A few dressed operators in place of all of T1 and T2: 6 electrons in 6 orbitals of Fe(CO)₂ with its C4–O5 bond stretched to 2.65 Å

Fe(CO)₂, bent to 120°, with its C4–O5 bond stretched from 1.15 to 2.65 Å. It lies in the xy plane. Bond lengths in Å: Fe–C4 1.84. We keep 6 electrons in 6 localized ROHF/def2-SVP orbitals of the triplet, and freeze the other 48. Filled in the mean field: 1 = s(C4), 2 = σ(Fe–C4). Half filled: 3 = d(Fe), 4 = dz²(Fe). Empty: 5 = pz(C4), 6 = σ*(Fe–C4).

H = Σ h_pq E_pq + ½ Σ (pq|rs)(E_pq E_rs − δ_qr E_ps), where E_pq = a_p†a_q + b_p†b_q, and a and b annihilate up and down electrons. Our bounds are for this finite model, defined by these rounded integrals, with h_pq = h_qp, (pq|rs) = (qp|rs) = (rs|pq) and all others zero. Repulsion integrals under 6 were replaced by their mean field. All energies are in millihartree.
h11 = −2373, h22 = −2630, h33 = −2441, h44 = −2421, h55 = −2324, h66 = −1504, h12 = −256, h13 = 40, h14 = −2, h16 = 66, h23 = −143, h24 = 93, h26 = 199, h34 = −12, h36 = −64, h46 = 114
(11|11) = 593, (11|22) = 415, (11|33) = 227, (11|44) = 222, (11|55) = 531, (11|66) = 232, (22|22) = 578, (22|33) = 379, (22|44) = 374, (22|55) = 492, (22|66) = 305, (33|33) = 786, (33|44) = 748, (33|55) = 287, (33|66) = 341, (44|44) = 856, (44|55) = 285, (44|66) = 346, (55|55) = 599, (55|66) = 269, (66|66) = 271
(12|12) = 29, (15|15) = 90, (16|16) = 8, (23|23) = 23, (24|24) = 7, (25|25) = 40, (26|26) = 49, (34|34) = 34, (36|36) = 12, (46|46) = 19, (56|56) = 9
(11|12) = −22, (11|13) = 10, (11|16) = 11, (11|23) = −21, (11|26) = −86, (11|36) = 9, (11|46) = −6, (22|12) = 54, (22|13) = −8, (22|16) = −25, (22|24) = −12, (22|26) = −95, (22|34) = −7, (22|36) = 13, (22|46) = −18, (33|12) = 23, (33|13) = −18, (33|16) = −19, (33|23) = 91, (33|24) = −39, (33|26) = 29, (33|34) = 16, (33|36) = 37, (33|46) = −72, (44|12) = 23, (44|13) = −17, (44|16) = −19, (44|23) = 86, (44|24) = −41, (44|26) = 34, (44|34) = 17, (44|36) = 33, (44|46) = −83, (55|12) = 29, (55|16) = −14, (55|23) = −16, (55|26) = −98, (55|36) = 11, (55|46) = −10, (66|12) = 20, (66|13) = −6, (66|16) = −14, (66|23) = 14, (66|24) = −8, (66|26) = −8, (66|36) = 6, (66|46) = −15
(12|13) = −6, (12|16) = −14, (12|26) = −11, (15|25) = 34, (15|56) = −13, (23|24) = −9, (23|26) = 12, (23|36) = 10, (23|46) = −12, (24|46) = 9, (25|35) = −6, (25|56) = −15, (34|36) = −6, (36|46) = −6

Can we bound the energy E of the lowest triplet to within 2 with a few well-chosen sums of cubic operators? The variational 2-RDM (two-electron reduced density matrix) lower bound, or bootstrap, is a semidefinite program. Its unknowns are the one- and two-body moments (expectation values), and it minimizes ⟨H⟩ under conditions that the true state meets. The moments that it finds, the minimizer, need not be those of any state. They can be taken real, and averaged over spin rotations and the changes of orbitals' signs that leave H unchanged. For an open shell, averaging over rotations makes the program smaller but the bound weaker. We start with the sum rules ⟨N⟩ = 6, ⟨E_pq N⟩ = 6⟨E_pq⟩ and ⟨S²⟩ = 2, and with ⟨O†O⟩ ≥ 0 for every O that removes two electrons (the P condition), adds two (Q) or moves one (G). The three-index conditions T1 and T2 are large, so we impose them only on a few chosen operators, such as eigenvectors of their matrices at the current minimizer. Each can give a separate inequality, or a row of a small matrix, which covers their combinations too. At each step we try further conditions, shortlist them by their results, and from that list keep the cheapest that meets the target, or else the cheapest that gains at least two thirds as much as the best.

For orbital 1, say, α1 = a1†a1, β1 = b1†b1, α1′ = 1 − α1, n1 = E11, m1 = 2 − n1, q1 = n1 − 1, S1 is its spin, and z1 and d1 project on zero and double occupation. A configuration lists the number of electrons in each orbital. The upper bound comes from a truncated configuration-interaction (CI) trial state, here CI in the configurations 221100, 021120, 211101, 201102, 201120, 212001, 121101 and 220101, at −9024.88. Its main configurations, with their weights rounded down, are 221100 97.3%, 021120 1.7%, 211101 0.30%, 201120 0.27%, 201102 0.19%, 212001 0.05%. We build several such states with the help of full CI, which is affordable here, and pick one with a small error. Full CI also guides the search, by showing how much is left to gain. Numbers are computed in floating point unless they are called proved. Proved bounds are rounded outwards. Unproved energies and gains can be off by 1 in their last digit, as we round them so that they add up. Working uses the printed numbers, an expectation value given without working uses the unrounded moments, and a 0 may be a small number rounded.

Step 1. P, Q and G give −9032.28, which leaves a gap of 7.40. We show a few of the moments, rounded, in units of 10⁻⁴. We mostly pick ones that differ a lot from the trial state's, or that a test below depends on.
moment | meaning | trial state | minimizer
n5 | electrons in pz(C4) | 413 | 1511
n5n6 | electrons in pz(C4) times electrons in σ*(Fe–C4) | 0 | 531
S2·S3 | spin correlation of σ(Fe–C4) and d(Fe) | −13 | −399
S2·S5 | spin correlation of σ(Fe–C4) and pz(C4) | 0 | 169
S3·S5 | spin correlation of d(Fe) and pz(C4) | 0 | −439
E21 | an electron from s(C4) to σ(Fe–C4) | 10 | 514
E32 | an electron from σ(Fe–C4) to d(Fe) | 11 | 662
Against the trial state, the minimizer changes the terms of H that move no electrons by +35.1. Among the others, it saves most on moving an electron from s(C4) to σ(Fe–C4) (−15.2), then an electron from σ(Fe–C4) to d(Fe) (−9.7), then an electron from σ(Fe–C4) to σ*(Fe–C4) (−6.6).

Erdahl's T1 condition is ⟨O†O + OO†⟩ ≥ 0 for any sum O of products of three annihilators. The three-body terms cancel. T2 is like T1, but for products of a creator followed by two annihilators.
We count one eigenvector for each spin multiplet, and mark the quartets with a star. T1's lowest eigenvalues are −194, −168, −127, −106, −102, −91, −90, −80. T2's lowest eigenvalues are −466, −260, −200, −199*, −195, −184, −178, −158. The lowest eigenvector of T2 begins 0.38 a3†a4b3 + 0.35 a4†b4a4 + 0.34 a3†b4a4 − 0.33 a5†b5a4 − 0.25 a4†a4b3. These terms carry 55% of its weight, and on their own give ⟨O†O + OO†⟩ = 834, so the small terms are what makes it negative.

To find the numbered tests, we scan thousands of simple three-index inequalities at the minimizer, and pick a few that it breaks, favouring short ones with a large estimated gain.

(1) This tests the amplitude for moving a pair from σ(Fe–C4) to pz(C4) with the T2 operators u = E52a6 and v = E25a6, writing (u,v) for ⟨u†v + vu†⟩.
(u,u) = ⟨n6 + ½ m2n5 − ½ m2n6 − ½ n5n6 − 2 S2·S5⟩ = 307 + ½(917) − ½(535) − ½(531) − 2(169) = −105.5, which is already impossible
(v,v) = ⟨2 − m2 − n5 − n6 + ½ m2n5 + ½ m2n6 + ½ n5n6 − 2 S2·S5⟩ = 20000 − 805 − 1511 − 307 + ½(917) + ½(535) + ½(531) − 2(169) = 18030.5
(u,v) = ⟨E52²⟩ = −1090
For O = 16u + v, (O,O) = 256(−105.5) + 18030.5 + 32(−1090) = −43857.5, which is impossible. The trial state gives 6695.

T2′ extends T2 by letting each of its two squares add its own single annihilators, on any of the same orbitals, to O. Three sets in braces give the orbitals for each of O's three factors. Eigenvectors halfway to the trial state are taken at the mean of its moments and the minimizer's.
A condition's cost is its number of Lagrange multipliers: one for an equation or inequality, and r(r + 1)/2 for each spin block with r rows, which makes 2034 for P, Q and G. Its gain is the rise in the bound when we add it and solve again.
To search for good orbitals for a type of condition, we estimate the gains of many choices, solve with up to three of the most promising, and list the best. Other candidates may just take the orbitals of a numbered test. In all we solve with 13 conditions, and list 11.
condition | cost | gain
(1) with any coefficients | 3 | 0.30
6 lowest T1 eigenvectors as separate inequalities | 6 | 1.08
6 lowest T2 eigenvectors as separate inequalities | 6 | 0.91
12 lowest T2 eigenvectors as separate inequalities | 12 | 1.86
6 lowest T2 eigenvectors as one matrix | 16 | 0.93
6 lowest T2 eigenvectors halfway to the trial state as one matrix | 16 | 1.96
6 lowest T1 eigenvectors as one matrix | 21 | 1.17
6 lowest T1 eigenvectors halfway to the trial state as one matrix | 21 | 1.46
12 lowest T1 eigenvectors as one matrix | 58 | 1.89
T1 on {1}{5,6}{1,2,3,5} | 106 | 0.97
T2′ on the commutators [H, a_p] | 171 | 0.00
We keep the 12 lowest T2 eigenvectors as separate inequalities, and the gap falls to 5.54.

Step 2.
moment | meaning | trial state | minimizer
n5 | electrons in pz(C4) | 413 | 1267
m2n6 | holes in σ(Fe–C4) times electrons in σ*(Fe–C4) | 115 | 449
S2·S3 | spin correlation of σ(Fe–C4) and d(Fe) | −13 | −338
E21 | an electron from s(C4) to σ(Fe–C4) | 10 | 439
E32 | an electron from σ(Fe–C4) to d(Fe) | 11 | 564

T1's lowest eigenvalues are −203, −118, −104, −68, −66, −53, −51, −44*. T2's lowest eigenvalues are −216, −161, −130, −114, −94, −93, −81, −79*. The lowest eigenvector of T2 begins 0.54 a3†a5b1 − 0.37 a3†a5b2 + 0.30 b3†b5b1 − 0.24 a3†b5a1 + 0.22 a3†b5a2. These terms carry 62% of its weight, and on their own give ⟨O†O + OO†⟩ = −50.

(2) This tests the amplitude for moving an electron from s(C4) to σ(Fe–C4) with the T2 operators u = b1†a1a6, v = b1†a2a6 and w = b2†a1a6.
(u,u) = ⟨α1β1′α6 + α1′β1α6′⟩ = ⟨½ m1 − z1 + ⅔ S1·S6⟩ = 222
(v,v) = ⟨β1′α2α6 + β1α2′α6′⟩ = ⟨½ m2 − ¼ m1m2 + ¼ m1n6 − ¼ m2n6 + ⅓ S1·S2 + ⅓ S1·S6 + ⅓ S2·S6⟩ = 202
(w,w) = ⟨α1β2′α6 + α1′β2α6′⟩ = ⟨½ m1 − ¼ m1m2 − ¼ m1n6 + ¼ m2n6 + ⅓ S1·S2 + ⅓ S1·S6 + ⅓ S2·S6⟩ = 455
(u,v) = ⟨−a2†a1 + a2†a1β1′ + a2†a1α6⟩ = ⟨−½ E21 + ½ E21m1 + ⅙ E21n6 − ⅙ E61E26⟩ = −221
(u,w) = ⟨b2†b1α1′ − b2†b1α6⟩ = ⟨½ E21m1 − ⅓ E21n6 − ⅙ E61E26⟩ = −31
(v,w) = ⟨−a2†b2†b1a1⟩ = ⟨−½ E21²⟩ = −72
For O = 4u + 4v + w, (O,O) = 16(222) + 16(202) + 455 + 32(−221) + 8(−31) + 8(−72) = −657, which is impossible. The trial state gives 197. Mixing in 657/854 ≈ 77% of the trial state would repair it, so alone it can close at most that much of the gap.

We solve with 11 conditions, and list 10.
condition | cost | gain
(2) alone | 1 | 0.10
6 lowest T1 eigenvectors as separate inequalities | 6 | 0.30
6 lowest T2 eigenvectors as separate inequalities | 6 | 0.31
6 lowest T1 eigenvectors as one matrix | 21 | 0.36
6 lowest T1 eigenvectors halfway to the trial state as one matrix | 21 | 0.43
6 lowest T2 eigenvectors as one matrix | 21 | 0.37
12 lowest T1 eigenvectors as one matrix | 67 | 0.70
12 lowest T2 eigenvectors as one matrix | 67 | 0.96
T2 on {2,6}†{2,3}{3,4} | 126 | 0.08
6 lowest T2 eigenvectors in one matrix with those kept | 154 | 0.77
We keep the 12 lowest T2 eigenvectors as one matrix, and the gap falls to 4.58.

Step 3.
moment | meaning | trial state | minimizer
n5 | electrons in pz(C4) | 413 | 946
m2n6 | holes in σ(Fe–C4) times electrons in σ*(Fe–C4) | 115 | 362
S1·S3 | spin correlation of s(C4) and d(Fe) | −2 | −221
S2·S5 | spin correlation of σ(Fe–C4) and pz(C4) | 0 | 66
E21 | an electron from s(C4) to σ(Fe–C4) | 10 | 288

T1's lowest eigenvalues are −110, −69, −57, −53, −50, −40, −33, −32. T2's lowest eigenvalues are −110, −93, −91, −87, −76, −68, −64, −55. The lowest eigenvector of T2 begins 0.35 a2†b4a4 + 0.33 a3†a4b3 + 0.32 a4†b4a4 + 0.22 b3†b4b3 + 0.21 a1†a4b1. These terms carry 43% of its weight, and on their own give ⟨O†O + OO†⟩ = 716.

(3) This tests the amplitude for moving a pair from σ(Fe–C4) to pz(C4) with the T2 operators u = E52a6, v = E53a6 and w = E25a6.
(u,u) = ⟨n6 + ½ m2n5 − ½ m2n6 − ½ n5n6 − 2 S2·S5⟩ = 27
(v,v) = ⟨½ n5 + ½ n6 − ½ q3n5 + ½ q3n6 − ½ n5n6 − 2 S3·S5⟩ = 425
(w,w) = ⟨2 − m2 − n5 − n6 + ½ m2n5 + ½ m2n6 + ½ n5n6 − 2 S2·S5⟩ = 18715
(u,v) = ⟨½ E32n6 + E52E35⟩ = 99
(u,w) = ⟨E52²⟩ = −906
(v,w) = ⟨E52E53⟩ = 188
For O = 19u − 4v + w, (O,O) = 361(27) + 16(425) + 18715 − 152(99) + 38(−906) − 8(188) = −15718, which is impossible. The trial state gives 11987.

We solve with 12 conditions, and list 10.
condition | cost | gain
lowest T1 eigenvector | 1 | 0.07
lowest T2 eigenvector | 1 | 0.06
6 lowest T1 eigenvectors as separate inequalities | 6 | 0.22
6 lowest T2 eigenvectors as separate inequalities | 6 | 0.15
(3) with any coefficients | 6 | 0.04
6 lowest T1 eigenvectors as one matrix | 21 | 0.29
6 lowest T2 eigenvectors as one matrix | 21 | 0.19
12 lowest T1 eigenvectors as one matrix | 67 | 0.39
T1 on {2,3}{3,4}{3,6} | 76 | 0.10
6 lowest T2 eigenvectors in one matrix with those kept | 409 | 0.62
We keep the 6 lowest T2 eigenvectors in one matrix with those kept, and the gap falls to 3.96.

Step 4.
moment | meaning | trial state | minimizer
n5 | electrons in pz(C4) | 413 | 822
m2n6 | holes in σ(Fe–C4) times electrons in σ*(Fe–C4) | 115 | 336
S2·S3 | spin correlation of σ(Fe–C4) and d(Fe) | −13 | −180
E21 | an electron from s(C4) to σ(Fe–C4) | 10 | 237
E32 | an electron from σ(Fe–C4) to d(Fe) | 11 | 383
Against the trial state, the minimizer changes the terms of H that move no electrons by +16.9. Among the others, it saves most on moving an electron from s(C4) to σ(Fe–C4) (−6.9), then an electron from σ(Fe–C4) to d(Fe) (−4.2), then an electron from σ(Fe–C4) to σ*(Fe–C4) (−3.5).

T1's lowest eigenvalues are −77, −48, −34*, −33, −32, −22, −21, −19. T2's lowest eigenvalues are −55*, −50, −47*, −43, −42, −42, −38*, −37. The lowest eigenvector of T1 begins 0.49 a5b2b1 − 0.42 a5b3b1 − 0.37 b5a2b1 + 0.35 b5a3b1 − 0.34 b5b1a1. These terms carry 79% of its weight, and on their own give ⟨O†O + OO†⟩ = −37.

(4) This tests the amplitude for moving an electron from d(Fe) to dz²(Fe) with the T1 operators u = a2a3a6 and v = a2a4a6.
(u,u) = ⟨α2α3α6 + α2′α3′α6′⟩ = ⟨¼ m2 + ¼ n6 − ¼ m2q3 − ¼ m2n6 + ¼ q3n6 + ⅓ S2·S3 + ⅓ S2·S6 + ⅓ S3·S6⟩ = ¼(412) + ¼(212) − ¼(13) − ¼(336) + ¼(−42) + ⅓(−180) + ⅓(4) + ⅓(−25) = −8.75, which is already impossible
(v,v) = ⟨α2α4α6 + α2′α4′α6′⟩ = ⟨¼ m2 + ¼ n6 − ¼ m2q4 − ¼ m2n6 + ¼ q4n6 + ⅓ S2·S4 + ⅓ S2·S6 + ⅓ S4·S6⟩ = ¼(412) + ¼(212) − ¼(−64) − ¼(336) + ¼(−40) + ⅓(−131) + ⅓(4) + ⅓(−18) ≈ 29.7
(u,v) = ⟨−a4†a3α2′ + a4†a3α6⟩ = ⟨−⅙ E43m2 + ⅙ E43n6 − ⅙ E42E23 − ⅙ E63E46⟩ = −⅙(6) + ⅙(19) − ⅙(−117) − ⅙(−61) ≈ 32
For O = 2u − v, (O,O) = 4(−8.75) + 29.7 − 4(32) ≈ −133, which is impossible. The trial state gives 90.

We solve with 11 conditions, and list 10.
condition | cost | gain
lowest T2 eigenvector | 1 | 0.09
(4) with any coefficients | 3 | 0.05
6 lowest T1 eigenvectors as separate inequalities | 6 | 0.29
6 lowest T2 eigenvectors as separate inequalities | 6 | 0.38
6 lowest T2 eigenvectors as one matrix | 13 | 0.41
6 lowest T1 eigenvectors as one matrix | 16 | 0.32
6 lowest T1 eigenvectors halfway to the trial state as one matrix | 16 | 0.30
12 lowest T1 eigenvectors as one matrix | 67 | 0.53
T2 on {1,2}†{6}{1,2,3} | 99 | 0.17
6 lowest T2 eigenvectors in one matrix with those kept | 538 | 0.59
We keep the 6 lowest T2 eigenvectors as one matrix, and the gap falls to 3.55.

Step 5.
moment | meaning | trial state | minimizer
n5 | electrons in pz(C4) | 413 | 979
m1n5 | holes in s(C4) times electrons in pz(C4) | 715 | 984
S2·S3 | spin correlation of σ(Fe–C4) and d(Fe) | −13 | −190
E21 | an electron from s(C4) to σ(Fe–C4) | 10 | 296
E32 | an electron from σ(Fe–C4) to d(Fe) | 11 | 423

T1's lowest eigenvalues are −64, −37, −35, −27, −24, −22, −20, −17. T2's lowest eigenvalues are −60, −45, −38, −37, −33, −30, −29, −27. The lowest eigenvector of T1 begins 0.54 a5b4b1 − 0.37 b5a4b1 − 0.34 a5b3b1 + 0.27 a5b2b1 − 0.24 b6a5b1. These terms carry 67% of its weight, and on their own give ⟨O†O + OO†⟩ = −4.

(5) This tests the amplitude for moving a pair from σ(Fe–C4) to pz(C4) with the T1 operators u = a1a5b5, v = a2a5b5 and w = a1a2b2.
(u,u) = ⟨α1α5β5 + α1′α5′β5′⟩ = ⟨½ m1 + d5 − ½ m1n5⟩ = ½(611) + 195 − ½(984) = 8.5
(v,v) = ⟨α2α5β5 + α2′α5′β5′⟩ = ⟨½ m2 + d5 − ½ m2n5⟩ = ½(494) + 195 − ½(465) = 209.5
(w,w) = ⟨α1α2β2 + α1′α2′β2′⟩ = ⟨1 − ½ m1 − m2 + z2 + ½ m1m2⟩ = 10000 − ½(611) − 494 + 76 + ½(98) = 9325.5
(u,v) = ⟨−a2†a1 + a2†a1α5 + a2†a1β5⟩ = ⟨−½ E21 + ½ E21n5⟩ = −½(296) + ½(243) = −26.5
(u,w) = ⟨a5†b5†b2a2⟩ = ⟨½ E52²⟩ = ½(−897) = −448.5
(v,w) = ⟨−a5†b5†b2a1⟩ = ⟨−½ E51E52⟩ = −½(−198) = 99
For O = 20u + 2v + w, (O,O) = 400(8.5) + 4(209.5) + 9325.5 + 80(−26.5) + 40(−448.5) + 4(99) = −6100.5, which is impossible. The trial state gives 1239.

condition | cost | gain
lowest T1 eigenvector | 1 | 0.01
6 lowest T1 eigenvectors as separate inequalities | 6 | 0.15
6 lowest T2 eigenvectors as separate inequalities | 6 | 0.16
(5) with any coefficients | 6 | 0.02
12 lowest T2 eigenvectors as separate inequalities | 12 | 0.28
6 lowest T1 eigenvectors as one matrix | 21 | 0.22
6 lowest T1 eigenvectors halfway to the trial state as one matrix | 21 | 0.18
6 lowest T2 eigenvectors as one matrix | 21 | 0.23
T2 on {1,2}†{6}{1,2} | 46 | 0.12
6 lowest T2 eigenvectors in one matrix with those kept | 751 | 0.51
We keep the 6 lowest T2 eigenvectors in one matrix with those kept, and the gap falls to 3.04.

Step 6.
moment | meaning | trial state | minimizer
n5 | electrons in pz(C4) | 413 | 992
z2 | σ(Fe–C4) empty | 48 | 92
S1·S3 | spin correlation of s(C4) and d(Fe) | −2 | −195
E21 | an electron from s(C4) to σ(Fe–C4) | 10 | 304
E32 | an electron from σ(Fe–C4) to d(Fe) | 11 | 411

T1's lowest eigenvalues are −53, −22, −19, −18, −13, −11, −11, −6.9. T2's lowest eigenvalues are −25*, −24, −24, −22, −21*, −20, −19, −18. The lowest eigenvector of T1 begins 0.52 a5b2b1 − 0.46 a5b3b1 − 0.41 b5a2b1 − 0.30 b5b1a1 + 0.29 b5a3b1. These terms carry 82% of its weight, and on their own give ⟨O†O + OO†⟩ = −16.

(6) This tests the amplitude for moving an electron from s(C4) to σ(Fe–C4) with the T2 operators u = b1†a1a2, v = b2†a1a2 and w = b1†a1a3.
(u,u) = ⟨α1β1′α2 + α1′β1α2′⟩ = ⟨½ m1 − z1 + ⅔ S1·S2⟩ = ½(610) − 175 + ⅔(−3) = 128
(v,v) = ⟨α1α2β2′ + α1′α2′β2⟩ = ⟨½ m2 − z2 + ⅔ S1·S2⟩ = ½(502) − 92 + ⅔(−3) = 157
(w,w) = ⟨α1β1′α3 + α1′β1α3′⟩ = ⟨½ m1 − z1 + ⅔ S1·S3⟩ = ½(610) − 175 + ⅔(−195) = 0
(u,v) = ⟨−b2†b1 + b2†b1α1′ + b2†b1α2′⟩ = ⟨−½ E21 + ½ m2E21 + ½ E21m1⟩ = −½(304) + ½(13) + ½(−26) = −158.5
(u,w) = ⟨−a3†a2α1′ + a3†a2β1′⟩ = ⟨⅙ E32m1 − ⅓ E31E12⟩ = ⅙(−52) − ⅓(−5) = −7
(v,w) = ⟨−a3†b2†b1a2⟩ = ⟨⅙ E31m2 − ⅓ E32E21⟩ = ⅙(23) − ⅓(−1) ≈ 4.2
For O = 6u + 5v + w, (O,O) = 36(128) + 25(157) + 0 + 60(−158.5) + 12(−7) + 10(4.2) = −1019, which is impossible. The trial state gives 204. So alone it can close at most 1019/1223 ≈ 83% of the gap.

We solve with 11 conditions, and list 10.
condition | cost | gain
lowest T1 eigenvector | 1 | 0.04
(6) alone | 1 | 0.10
6 lowest T1 eigenvectors as separate inequalities | 6 | 0.15
6 lowest T2 eigenvectors as separate inequalities | 6 | 0.17
12 lowest T2 eigenvectors as separate inequalities | 12 | 0.24
6 lowest T2 eigenvectors as one matrix | 13 | 0.19
6 lowest T1 eigenvectors as one matrix | 21 | 0.21
6 lowest T1 eigenvectors halfway to the trial state as one matrix | 21 | 0.19
T1 on {5}{1,2}{1,2,3} | 42 | 0.04
6 lowest T2 eigenvectors in one matrix with those kept | 924 | 0.33
We keep the 12 lowest T2 eigenvectors as separate inequalities, and the gap falls to 2.80.

We stop here, at our limit of six steps.

These six additions cost 1264, and fall short of the target. Leaving out each addition in turn would lose 0.00, 0.00, 0.00, 0.00, 0.59 and 0.24. For comparison, P, Q and G would leave 3.76 with all of T1 at a cost of 2695, or 1.25 with all of T2′ at a cost of 30201.

For the member of the multiplet with Sz = S, which S₊ annihilates, instead of the average over rotations, P, Q and G alone would cost 5772 and leave an energy gap of 3.32.

For the conditions that we kept, the Lagrange multipliers write H as a constant plus terms with nonnegative expectation values (a sum-of-squares certificate, too long to print). Rounding them and the trial state, checking in exact arithmetic and rounding the result outwards proves −9027.68 ≤ E ≤ −9024.87.
Evaluating the certificate in the trial state shows where the remaining gap is, rounded so as to add up: 0.19 in P, 0.31 in Q, 1.04 in G, 0.99 in step 5's addition and 0.27 in step 6's addition. The other conditions have under 0.01 each. Full CI gives −9026.03, so 1.15 of the gap is the trial state's own error.